The one-dimensional soft-Coulomb model of [Li–He–H]²⁺

Four electrons on a continuous line repel by w(r) = 1/√(r² + 0.5625), in atomic units. Fixed nuclei of charges 3, 2 and 1 at x = −1.75, −0.25 and 1.75 attract each with v(x) = −3/√((x + 1.75)² + 0.5625) − 2/√((x + 0.25)² + 0.5625) − 1/√((x − 1.75)² + 0.5625). E is the lowest singlet, and E′ the second singlet. Nuclear repulsion is not included.

Bounds, including those on v, orbital energies and Onsager's cost, are rounded outwards (lower ones down, upper ones up). Gaps and the percentage recovered come from the printed numbers.

Cutting the line at ±10 with Neumann conditions can only lower E, and v ≥ −0.652 outside. With one, two, three or four electrons out there, their repulsion dropped and the rest bounded as below, the energy is at least −11.078 − 0.652 = −11.730, −8.638 − 2 × 0.652 = −9.942, −4.786 − 3 × 0.652 = −6.742 or −4 × 0.652 = −2.608. So a lower bound for |x| < 10 holds on the whole line, up to −11.730.

At the nuclei, v(−1.75) = −4 − 2/√2.8125 − 1/√12.8125 = −5.472, v(−0.25) = −3/√2.8125 − 8/3 − 1/√4.5625 = −4.924 and v(1.75) = −3/√12.8125 − 2/√4.5625 − 4/3 = −3.108. Inside the cuts, orbitals 1 to 4 have energies of at least −4.786, −3.760, −2.823, −2.223. Dropping w gives E ≥ −2 × 4.786 − 2 × 3.760 = −17.092.

Onsager: w is positive definite, so the four electrons with countercharges 1.6, 1.4 and 0.6 at −1.75, −0.25 and 1.75 have energy ≥ 0, self-terms included. In place of their repulsion, v becomes −1.4/√((x + 1.75)² + 0.5625) − 0.6/√((x + 0.25)² + 0.5625) − 0.4/√((x − 1.75)² + 0.5625), at a cost of ½(4 + 1.6² + 1.4² + 0.6²)w(0) + 2.24w(1.5) + 0.84w(2) + 0.96w(3.5) ≤ 7.918. The new levels inside the cuts give E ≥ −2 × 1.821 − 2 × 1.177 − 7.918 = −13.914, recovering 75% of w's effect (about 4.26).

A preliminary trial state gives E ≤ −12.82. Bazley's inequality w ≥ P[P(w + c)⁻¹P]⁻¹P − c holds for any projection P and shift c > 0. If P keeps the orbital products with energy under the cutoff −12.82 + 6c, all others stay at or above −12.82, and a finite matrix gives the bound. Projected singly, the pairs in the orbitals (1,1,2,2), even or odd under exchange, would trade means for harmonic means:
pair | number | ⟨w⟩ | 1/⟨1/(w + 0.2)⟩ − 0.2
(1,1) even | 1 | 0.971 | 0.893
(1,2) odd | 3 | 0.784 − 0.161 ≈ 0.623 | 0.572
(1,2) even | 1 | 0.784 + 0.161 ≈ 0.945 | 0.852
(2,2) even | 1 | 0.777 | 0.644
First order is about −17.092 + 0.971 + 3 × 0.623 + 0.945 + 0.777 ≈ −12.530. The cutoff −11.62 keeps 96 singlets and gives −12.850. The best trial state's main configurations in the first eight orbitals have these uncertified weights.
orbitals | energy | in that matrix's lowest state | in the best trial state
(1,1,2,2) | −2 × 4.786 − 2 × 3.760 = −17.092 | 0.7568 | 0.7496
(1,1,2,3) | −2 × 4.786 − 3.760 − 2.823 = −16.155 | 0.0997 | 0.1017
(1,1,2,4) | −2 × 4.786 − 3.760 − 2.223 = −15.555 | 0.0983 | 0.1012
(1,2,2,3) | −4.786 − 2 × 3.760 − 2.823 = −15.129 | 0.0334 | 0.0340
(1,1,3,3) | −2 × 4.786 − 2 × 2.823 = −15.218 | 0.0044 | 0.0045
(1,2,2,4) | −4.786 − 2 × 3.760 − 2.223 = −14.529 | 0.0016 | 0.0018
(1,2,3,3) | −4.786 − 3.760 − 2 × 2.823 = −14.192 | 0.0015 | 0.0017
all others | – | 0.0043 | 0.0055

Rayleigh–Ritz with walls at ±10 gives upper bounds, and gaps are relative to w's effect, 4.26.
c | cutoff | Neumann states | lower | upper | gap | time
0.2 | −11.62 | 96 | −12.850 | −12.825 | 0.59% | 0.19 s
0.5 | −9.82 | 312 | −12.8364 | −12.8270 | 0.22% | 0.36 s
1 | −6.82 | 1455 | −12.8305 | −12.8279 | 0.061% | 2.8 s
At the fixed cutoff −9.82, c = 0.025 gives −12.8436, c = 0.25 gives −12.8390, c = 0.5 gives −12.8364 and c = 0.55 gives only the omitted states' −9.82 − 6 × 0.55 = −13.12. Altogether −12.8305 ≤ E ≤ −12.8279.

The same method encloses the other state.
state | bound without w (inside the cuts) | main orbitals and weight | lower | upper | minus E
second singlet | −16.155 | (1,1,2,3), 51% | −12.2131 | −12.2079 | [0.6148, 0.6226]

Moving the three nuclei gives:
spacings | nuclear repulsion | that plus E | E′ − E
0.5, 1 | 6w(0.5) + 2w(1) + 3w(1.5) = 10.0453 | [−5.1191, −5.1108] | [0.8844, 0.9002]
1, 1.5 | 6w(1) + 2w(1.5) + 3w(2.5) = 7.1420 | [−6.8159, −6.8094] | [0.7708, 0.7834]
1.5, 2 | 6w(1.5) + 2w(2) + 3w(3.5) = 5.35215 | [−7.4784, −7.4757] | [0.6148, 0.6226]
2, 2.5 | 6w(2) + 2w(2.5) + 3w(4.5) = 4.2328 | [−7.7056, −7.6972] | [0.4717, 0.4881]
3, 3.5 | 6w(3) + 2w(3.5) + 3w(6.5) = 2.9575 | [−7.808, −7.791] | [0.303, 0.336]
The total falls at each step outwards.